The order of the levels of a three-quarter-power potential for charmonium

In the continuum in three dimensions, H = −0.625∇² + V(r), in GeV and GeV⁻¹, for two quarks of mass 1.6, with V(r) = −0.6/r^(3/4) + 0.3r^(3/4). A level's label starts with its number of radial nodes plus one. In what order do the lowest levels come, and how short a proof does each step have?

Bounds are rounded outwards (lower ones down, upper ones up), and each staircase's heights away from the curve that it bounds, sometimes with an extra margin. Gaps between levels come from the printed numbers.

At a fixed energy ε, w = √r times the radial function obeys w″ = Qw in the variable ln r, with Q = (ℓ + ½)² + 1.6r²(V − ε). By Sturm's theorem its zeros count the sector's levels below ε, and raising Q can only remove zeros. So a staircase above Q can prove that one level is below ε, and a staircase below Q that the next is above. The table lists consecutive levels from a validated integration, with the running number of states, not counting spin. It then gives the uncertified kinetic energy, the gap to the next level, between the middles of their intervals and relative to the lower one's kinetic energy, a separating ε, and the fewest steps found for the two staircases, with at most 60 each and round radii.

level | E between | states | ⟨T⟩ | gap | ε | steps
1s | 0.3595 and 0.3596 | 1 | 0.347 | 120% | 0.6 | 6 + 3
1p | 0.7763 and 0.7764 | 4 | 0.366 | 45% | 0.83 | 14 + 11
2s | 0.9426 and 0.9427 | 5 | 0.413 | 28% | 1.02 | 19 + 10
1d | 1.0573 and 1.0574 | 10 | 0.408 | 35% | 1.1 | 14 + 9
2p | 1.1991 and 1.1992 | 13 | 0.447 | 19% | 1.26 | 19 + 14
1f | 1.2848 and 1.2849 | 20 | 0.451 | 11% | – | none found
3s | 1.3348 and 1.3349 | 21 | 0.487 | 15% | 1.37 | 60 + 20
2d | 1.4099 and 1.4100 | 26 | 0.485 | 15% | 1.45 | 25 + 9
1g | 1.4818 and 1.4819 | 35 | 0.492 | – | – | –

Two of these pairs of staircases are written out below. On a step of height ±k², let a be k times its length in ln r. Then y = w′/w becomes k(y + k tanh a)/(k + y tanh a) for +k², and k(y − k tan a)/(k + y tan a) for −k². A finite first step starts w at y = k, and the last step adds a zero if it's entered with y < −k. A wall is an infinitely high step, which starts w at zero or ends the count. Each row gives the radius where a step ends, its height (proved in interval arithmetic), a, the new y and the zeros so far. The proof itself uses unrounded a and y.

For 1p < 0.83, Q = 2.25 − 0.96r^(5/4) − 1.328r² + 0.48r^(11/4), and a staircase above Q must give at least one zero:
r | height | a | y | zeros
0.76 | 2.26 | – | 1.503 | 0
1.1 | 1.03 | 0.3753 | 1.220 | 0
1.4 | 0.19 | 0.1051 | 0.9785 | 0
1.7 | −0.6 | 0.1504 | 0.7227 | 0
2 | −1.38 | 0.1909 | 0.4430 | 0
2.3 | −2.11 | 0.2030 | 0.1355 | 0
2.65 | −2.75 | 0.2349 | −0.2564 | 0
3.7 | −3.32 | 0.6082 | −1.690 | 0
4.2 | −2.1 | 0.1837 | −2.502 | 0
4.7 | 0.12 | 0.03896 | −3.462 | 0
5.3 | 4.33 | 0.2500 | −4.983 | 0
6.2 | 14.31 | 0.5933 | −9.937 | 0
8.4 | 61.94 | 2.390 | 9.097 | 1
∞ | wall | – | – | 1

For 2s > 0.83, Q = 0.25 − 0.96r^(5/4) − 1.328r² + 0.48r^(11/4), and a staircase below Q must give at most one zero:
r | height | a | y | zeros
0.17 | 0.11 | – | 0.3317 | 0
0.34 | −0.13 | 0.2499 | 0.1941 | 0
0.54 | −0.5 | 0.3271 | −0.04196 | 0
0.77 | −1 | 0.3548 | −0.4190 | 0
1.05 | −1.69 | 0.4032 | −1.129 | 0
1.45 | −2.74 | 0.5343 | −3.534 | 0
4.4 | −5.7 | 2.650 | −1.259 | 1
5.2 | −3.35 | 0.3058 | −2.346 | 1
6.2 | 1.49 | 0.2147 | −3.517 | 1
10 | 12.3 | 1.677 | −3.805 | 1
∞ | 120.3 | – | k ≈ 10.97 | 1

For 1d < 1.1, Q = 6.25 − 0.96r^(5/4) − 1.76r² + 0.48r^(11/4), and a staircase above Q must give at least one zero:
r | height | a | y | zeros
1.4 | 6.26 | – | 2.502 | 0
1.9 | 2.55 | 0.4877 | 1.887 | 0
2.25 | 0.56 | 0.1265 | 1.504 | 0
2.6 | −0.84 | 0.1325 | 1.134 | 0
2.9 | −2.17 | 0.1609 | 0.7954 | 0
3.2 | −3.21 | 0.1764 | 0.4412 | 0
3.6 | −4.12 | 0.2391 | −0.05086 | 0
4.9 | −5.05 | 0.6928 | −1.953 | 0
5.4 | −3.39 | 0.1789 | −2.828 | 0
6 | 0.13 | 0.03799 | −4.009 | 0
6.7 | 6.63 | 0.2841 | −5.791 | 0
7.6 | 19.39 | 0.5550 | −10.60 | 0
10 | 83.11 | 2.502 | 10.90 | 1
∞ | wall | – | – | 1

For 2p > 1.1, Q = 2.25 − 0.96r^(5/4) − 1.76r² + 0.48r^(11/4), and a staircase below Q must give at most one zero:
r | height | a | y | zeros
0.76 | 0.77 | – | 0.8775 | 0
1.15 | −0.52 | 0.2987 | 0.4768 | 0
1.5 | −1.84 | 0.3604 | −0.03038 | 0
1.9 | −3.45 | 0.4391 | −0.9097 | 0
2.45 | −5.62 | 0.6027 | −3.453 | 0
5.8 | −9.74 | 2.689 | −1.260 | 1
6.7 | −5.25 | 0.3305 | −2.522 | 1
7.9 | 2.62 | 0.2667 | −3.536 | 1
∞ | 20.85 | – | k ≈ 4.566 | 1